Delsarte–Yudin bounds for 160 particles on the sphere S¹⁵ with the image-screened repulsion 1/r − 1/√(r² + 0.36)

N = 160 classical particles lie on the unit sphere in ℝ¹⁶, and r is the chord between two. The energy E sums 1/r − 1/√(r² + 0.36) over all 12720 pairs, and E₀ is its minimum.

Bounds are rounded outwards (lower ones down, upper ones up). Gaps come from the printed bounds, and shares of the gap are rounded so that they add up.

Write 1/r − 1/√(r² + 0.36) as f(t), with t = x·y = 1 − r²/2. The zonal polynomials of S¹⁵ are P₁ = t, P₂ = (16t² − 1)/15, P₃ = (6t³ − t)/5, P₄ = (120t⁴ − 36t² + 1)/85, P₅ = (88t⁵ − 40t³ + 3t)/51, … By the addition theorem, each structure factor S_k = 1 + (1/80) Σ_pairs P_k(t) is a sum of squares. For h = Σ c_k P_k,
E = 12800 c₀ − 80 h(1) + Σ_pairs (f − h) + 80 Σ_(k≥1) c_k S_k,
so E₀ ≥ 12800 c₀ − 80 h(1) if h ≤ f and c₁, c₂, … ≥ 0.

Where should h touch f? The uniform moments are ⟨t^j⟩ = 0, 1/16, 0, 1/96, 0, … If S₁ to S_m vanished, a particle's 159 partners would have Σ t^j = 160⟨t^j⟩ − 1 = −1, 9, −1, 2/3, −1, … up to j = m. Rule m, the Gauss or Radau quadrature for these sums, puts w partners at each root t of a polynomial. As f's derivatives are nonnegative, its Hermite interpolant there is an h ≤ f. Each has c_k ≥ 0, and proves E₀ ≥ 80 Σ w f. The last column is the rule's own 1 + Σ w P_(m+1)(t), which no real configuration can make negative. All entries are calculated from the unrounded t and w.
m | polynomial | t (w) | f(t) | lower bound | S_(m+1)
1 | 159t + 1 | −0.006 (159) | 0.05568 | 708.2 | −9.6
2 | (t + 1)(79t − 4) | −1 (8.61), 0.051 (150.39) | 0.02109, 0.06034 | 740.4 | −9.1
3 | 143t² + 15t − 8 | −0.295 (64.35), 0.190 (94.65) | 0.03916, 0.07498 | 769.35 | −0.082
4 | (t + 1)(72t² + 7t − 4) | −1 (0.08), −0.289 (65.32), 0.192 (93.6) | 0.02109, 0.03939, 0.07526 | 769.56 | 1.4
At m = 5, 6t³ + 90t² + 9t − 5 has a root outside (−1, 1). Rule 4 has S₆ = 1.5, S₇ = 0.72, S₈ = 0.92, S₉ = 0.99, S₁₀ = 1.1, and nothing negative up to k = 18, so by duality those degrees add nothing.

For an explicit h of degree 4, round the nodes to −1, −0.3, −0.3, 0.2, 0.2 (doubled where h is tangent). Calculated unrounded and shown to 6 decimals, f's divided differences are
order 0: 0.021087, 0.038935, 0.038935, 0.076284, 0.076284
order 1: 0.025498, 0.042164, 0.074696, 0.129674
order 2: 0.023809, 0.065065, 0.109956
order 3: 0.03438, 0.089782
order 4: 0.046169
h = 0.021087 + 0.025498(t + 1) + 0.023809(t + 1)(t + 0.3) + 0.03438(t + 1)(t + 0.3)² + 0.046169(t + 1)(t + 0.3)²(t − 0.2)
= 0.055991 + 0.077955t + 0.095899t² + 0.099016t³ + 0.046169t⁴
= 0.062465 + 0.094458 P₁ + 0.10289 P₂ + 0.082513 P₃ + 0.032703 P₄.
Here f − h = (t + 1)(t + 0.3)²(t − 0.2)² f⁽⁵⁾(ξ)/120 ≥ 0, h(1) = 0.37503 and E₀ ≥ 769.5.

The best of 92 numerical descents has, numerically, 160 inequivalent sites, with t from −0.545 to 0.356. Its verified energy gives 769.56 ≤ E₀ ≤ 771.24. Random positions average 804.58, so the correlation energy (the amount that the upper bound saves) is 33.34. Relative to the correlation energy, the gap is 189% at degree 1, 93% at 2, 5.7% at 3 and 5.0% at 4.

Of the remaining gap of 1.68, Σ (f − h) supplies 54.2% (all shares are uncertified, and from unrounded values). Here the trial's pairs are assigned to the relaxed optimum's nearest shell in t:
r | partners, relaxed | partners, trial | share of gap
1.271 | 93.6 | 94.19 | 37.4%
1.606 | 65.3 | 64.81 | 16.8%
2.000 | 0.082 | 0 | 0%
The S_k supply 45.8%. Forbidding P_k at degree 4 adds the last column to the relative gap. A 0 means zero within the solvers' tolerance.
k | c_k | relaxed S_k | trial S_k | share of gap | loss
1 | 0.0943 | 0 | 5.4×10⁻⁸ | under 0.1% | 962%
2 | 0.102 | 0 | 0.00033 | 0.2% | 184%
3 | 0.0820 | 0 | 0.0091 | 3.6% | 87%
4 | 0.0326 | 0 | 0.27 | 42.0% | 0.64%

No slack term can exceed the gap, so a ground state has every r ≥ 0.28 (by interval bounds on the last f − h; the trial's least is 1.135) and S₁ ≤ 1.68/(80c₁) ≤ 0.23, or |Σx| ≤ 6.1.